Levels of a linear potential with an exponential centre, bounded by its classical partition function

In the continuum in three dimensions, H = −∇² + V(r) (ħ = 1, mass ½), with V(r) = r + e^(−r). Bound the lowest level E for ℓ = 0, 1, 2, 3, 5, 6 and 7, from integrals of the Boltzmann factor e^(−tV). Errors, in brackets, are relative to the kinetic energy.

Bounds are rounded outwards (lower ones down, upper ones up). Errors come from the printed numbers, unless stated otherwise.

Dividing out r^ℓ makes each of these levels a ground state in D = 3 + 2ℓ dimensions. There the classical partition function is Z = cJ/t^(D/2), with J = ∫r^(D−1) e^(−tV) dr and c = 2^(1−D)/Γ(D/2). Golden–Thompson gives e^(−tE) ≤ Z for every t (Symanzik's bound). One can instead bound the kinetic energy by the density's entropy (log-Sobolev), and then use Gibbs' variational principle. That raises the bound to E ≥ (D ln(e/2) − ln Z)/t, which is exact for an oscillator. For comparison, Hardy's inequality gives E ≥ min[V + 0.25(D − 2)²/r²]. From above, ψ = e^(−tV/2) has the energy ⟨V⟩ + 0.25t²⟨V′²⟩, where V′ = 1 − e^(−r). Integrals are enclosed in interval arithmetic, and errors are measured from the middle of a validated node count's interval.

For ℓ = 0, D = 3, c = 1/(2√π) and 2.58735 < E < 2.58736, with a kinetic energy near 0.685.
- Hardy's inequality gives the minimum of V + 0.25/r², at r ≈ 0.94, so E ≥ 1.613 (142%).
- Symanzik, at t = 2.8: J ≈ 0.034201 and ln Z ≈ −6.1854, so E ≥ 2.209 (55%).
- Log-Sobolev, at t = 2.2: J ≈ 0.0999917, so tE is at least about 0.92056 + 4.75087, and E ≥ 2.5779 (1.4%). Numerically, Gibbs' step causes 79% of the unrounded error.
- The trial state, at t = 2.2: ⟨V⟩ ≈ 1.9071 and ⟨V′²⟩ ≈ 0.588233, so E ≤ 2.619 (4.6%).

The log-Sobolev bound in the other sectors:
ℓ | c | t | J | ln Z | lower
1 | 1/(12√π) | 2.4 | 0.20700 | −6.8210 | 3.481 (1.4%)
2 | 1/(120√π) | 2.6 | 0.70328 | −9.0561 | 4.309 (1.2%)
3 | 1/(1680√π) | 2.8 | 3.2280 | −11.4603 | 5.079 (1.2%)
5 | 1/(665280√π) | 3.1 | 181.44 | −16.1335 | 6.491 (0.99%)
6 | 1/(17297280√π) | 3.2 | 2190.2 | −18.2703 | 7.147 (0.91%)
7 | 1/(518918400√π) | 3.3 | 30931 | −20.4484 | 7.777 (0.81%)

The other two lower bounds, the trial state's upper bound, and the true level with its uncertified kinetic energy:
ℓ | Hardy | Symanzik | trial state | E between | ⟨T⟩
1 | 2.65 (81%) | 2.91 (56%) | 3.542 (4.5%) | 3.4950 and 3.4951 | 1.04
2 | 3.57 (56%) | 3.56 (56%) | 4.383 (4.2%) | 4.3258 and 4.3259 | 1.36
3 | 4.40 (43%) | 4.18 (56%) | 5.162 (3.9%) | 5.0981 and 5.0982 | 1.64
5 | 5.90 (29%) | 5.31 (56%) | 6.583 (3.3%) | 6.5121 and 6.5122 | 2.14
6 | 6.59 (24%) | 5.84 (56%) | 7.242 (3.1%) | 7.1685 and 7.1686 | 2.37
7 | 7.24 (22%) | 6.35 (56%) | 7.871 (2.8%) | 7.7978 and 7.7979 | 2.58

Hardy beats Symanzik for ℓ = 2, 3, 5, 6 and 7, but never beats log-Sobolev here.